Delsarte–Yudin bounds for 20 pure states on ℂP² with the Yukawa repulsion exp(−3r)/r

N = 20 pure states of a system with 3 levels act as classical particles. Unit vectors x and y have the distance r = √(1 − |⟨x,y⟩|²). The energy E sums exp(−3r)/r over all 190 pairs, and E₀ is its minimum.

Bounds are rounded outwards (lower ones down, upper ones up). Gaps come from the printed bounds, and shares of the gap are rounded so that they add up.

Write exp(−3r)/r as f(t), with t = |⟨x,y⟩|². The zonal polynomials of ℂP² are P₁ = (3t − 1)/2, P₂ = (10t² − 8t + 1)/3, P₃ = (35t³ − 45t² + 15t − 1)/4, P₄ = (126t⁴ − 224t³ + 126t² − 24t + 1)/5, … By the addition theorem, each structure factor S_k = 1 + (1/10) Σ_pairs P_k(t) is a sum of squares. For h = Σ c_k P_k,
E = 200 c₀ − 10 h(1) + Σ_pairs (f − h) + 10 Σ_(k≥1) c_k S_k,
so E₀ ≥ 200 c₀ − 10 h(1) if h ≤ f and c₁, c₂, … ≥ 0.

Where should h touch f? The uniform moments are ⟨t^j⟩ = 1/3, 1/6, 1/10, 1/15, … If S₁ to S_m vanished, a particle's 19 partners would have Σ t^j = 20⟨t^j⟩ − 1 = 17/3, 7/3, 1, 1/3, … up to j = m. Rule m, the Gauss or Radau quadrature for these sums, puts w partners at each root t of a polynomial. As f's derivatives are nonnegative, its Hermite interpolant there is an h ≤ f. Each has c_k ≥ 0, and proves E₀ ≥ 10 Σ w f. The last column is the rule's own 1 + Σ w P_(m+1)(t), which no real configuration can make negative. All entries are calculated from the unrounded t and w.
m | polynomial | t (w) | f(t) | lower bound | S_(m+1)
1 | 57t − 17 | 0.298 (19) | 0.09671 | 18.37 | −2.1
2 | t(17t − 7) | 0 (5.24), 7/17 (13.76) | 0.04979, 0.1306 | 20.581 | −0.34
3 | 55t² − 26t + 1 | 0.042 (6.47), 0.430 (12.53) | 0.05424, 0.1377 | 20.764 | 2.4
At m = 4, the rule has a root outside (0, 1). Rule 3 has S₅ = 0.96, S₆ = 0.086, S₇ = 1.5, S₈ = 1.1, S₉ = 1.0, and nothing negative up to k = 16, so by duality those degrees add nothing.

For an explicit h of degree 3, round the nodes to 0.05, 0.05, 0.45, 0.45 (doubled where h is tangent). Calculated unrounded and shown to 5 decimals, f's divided differences are
order 0: 0.05511, 0.05511, 0.14574, 0.14574
order 1: 0.11382, 0.22657, 0.42726
order 2: 0.28186, 0.50173
order 3: 0.54967
h = 0.05511 + 0.11382(t − 0.05) + 0.28186(t − 0.05)² + 0.54967(t − 0.05)²(t − 0.45)
= 0.04951 + 0.11174t − 0.02046t² + 0.54967t³
= 0.13831 + 0.28346 P₁ + 0.20588 P₂ + 0.06282 P₃.
Here f − h = (t − 0.05)²(t − 0.45)² f⁽⁴⁾(ξ)/24 ≥ 0, h(1) = 0.69047 and E₀ ≥ 20.75.

The best of 1000 numerical descents has, numerically, 4 kinds of site (8 + 4 + 4 + 4), with t from 0.001 to 0.532. Its verified energy gives 20.764 ≤ E₀ ≤ 20.876. Random positions average 32.47, so the correlation energy (the amount that the upper bound saves) is 11.59. Relative to the correlation energy, the gap is 22% at degree 1, 2.5% at 2 and 0.97% at 3.

Of the remaining gap of 0.112, Σ (f − h) supplies 52.7% (all shares are uncertified, and from unrounded values). Here the trial's pairs are assigned to the relaxed optimum's nearest shell in t:
r | partners, relaxed | partners, trial | share of gap
0.755 | 12.5 | 13 | 46.6%
0.979 | 6.47 | 6 | 6.1%
The S_k supply 47.3%. Forbidding P_k at degree 3 adds the last column to the relative gap. A 0 means zero within the solvers' tolerance.
k | c_k | relaxed S_k | trial S_k | share of gap | loss
1 | 0.278 | 0 | 3.5×10⁻⁷ | under 0.1% | 86%
2 | 0.197 | 0 | 0.0031 | 5.5% | 21%
3 | 0.0577 | 0 | 0.080 | 41.8% | 1.6%

No slack term can exceed the gap, so a ground state has every r ≥ 0.48 (by interval bounds on the last f − h; the trial's least is 0.684) and S₁ ≤ 0.112/(10c₁) ≤ 0.041.